Two equal rooms joined by two doors

The hard box 0 < x < 10, 0 < y < 11 has a thin hard wall at x = 5, open for 0 < y < 1 and 4 < y < 6. Bound the lowest levels of the continuum −∇².

Bounds, including those on the lowest level's shift, are rounded outwards (lower ones down, upper ones up). Gaps and the shift come from the printed numbers.

Without the wall, the first levels are 221π²/12100 = 0.1803 and 521π²/12100 = 0.4250. With the doors shut, the first is 146π²/3025 = 0.476351. At energy E, the mode sin qy with q = mπ/11 has κ = √(q² − E), and with unit value at the wall and zero at both ends, its slope drops there by D = 2κ coth 5κ.

Weinstein's method lowers the levels by relaxing ψ = 0 on the wall to the single condition ∫gψ dy = 0. Take g = 1 on (1.25, 3.75), 5 on (3.75, 4), 6 on (6, 6.25) and 1 on (6.25, 11), so that G = ∫g sin qy dy = [cos(5q/4) + 4 cos(15q/4) − 5 cos(4q) + 6 cos(6q) − 5 cos(25q/4) − cos(11q)]/q. At E = 0.399:

m | κ | D | G | G²/D ≤
1 | 0.5634i | −3.349 | 6.953 | −14.43
2 | 0.2697i | 0.1219 | −0.5975 | 2.93
3 | 0.5789 | 1.165 | 2.081 | 3.72
4 | 0.9519 | 1.904 | −0.030 | 0.01
5 | 1.2807 | 2.561 | −0.394 | 0.07
6 | 1.593 | 3.186 | −2.514 | 1.99
7 | 1.897 | 3.794 | 1.185 | 0.38
8 | 2.1957 | 4.391 | 1.498 | 0.52
9 | 2.4916 | 4.983 | −0.663 | 0.09
10 | 2.7853 | 5.571 | −3.036 | 1.66

The later terms add at most 2.95, for a total of at most −0.11. A negative total means that the constraint removes the one level below E, so λ₁ ≥ 0.399. From above, let ψ solve −∇²ψ = Eψ in each room. Across the doors it is piecewise linear, with 0 at the ends and 0 at 0.5, 5 at 4.5, 6 at 5 and 6 at 5.5. Its transform is F = [−10 sin(4q) + 8 sin(9q/2) + 2 sin(5q) + 12 sin(11q/2) − 12 sin(6q)]/q². At E = 0.435:

m | κ | D | F | F²D ≤
1 | 0.5945i | −6.965 | 8.354 | −486.0
2 | 0.329745i | −0.05150 | 2.182 | −0.2
3 | 0.5469 | 1.103 | −7.254 | 58.1
4 | 0.9328 | 1.866 | −3.791 | 26.9
5 | 1.2666 | 2.533 | 5.388 | 73.6
6 | 1.5816 | 3.163 | 4.459 | 62.9
7 | 1.8873 | 3.775 | −3.295 | 41.0
8 | 2.1875 | 4.375 | −4.137 | 74.9
9 | 2.4843 | 4.969 | 1.515 | 11.5
10 | 2.779 | 5.558 | 3.090 | 53.1

The later terms add at most 82.1, for a total of at most −2.1. This has the sign of ∫|∇ψ|² − Eψ², so λ₁ ≤ 0.435. With several functions of each kind the sums become matrices, whose negative eigenvalues count the levels. The first row below starts afresh, with a constant g on each piece of wall and a single hat function in each door, and later rows subdivide these, most finely near the wall's tips. Levels that the first row already fixes to within 0.05% are left out.

functions g, ψ | λ₁ | λ₃ | λ₅ | λ₁'s gap/shift | time
2, 2 | 0.361 to 0.442 | 0.703 to 0.718 | 0.88 to 1.10 | 169% | 0.1 s
10, 7 | 0.4242 to 0.4312 | 0.7107 to 0.7155 | 1.061 to 1.079 | 15% | 0.1 s
20, 14 | 0.4273 to 0.4290 | 0.7144 to 0.7151 | 1.073 to 1.077 | 3.5% | 0.2 s
40, 31 | 0.42812 to 0.42829 | 0.7148 to 0.7150 | 1.074 to 1.076 | 0.35% | 0.4 s

The shift of λ₁ from the shut room is 0.04806 to 0.04824, and the table divides by the first. This shift is also the splitting from the lowest odd state, since that ignores the doors.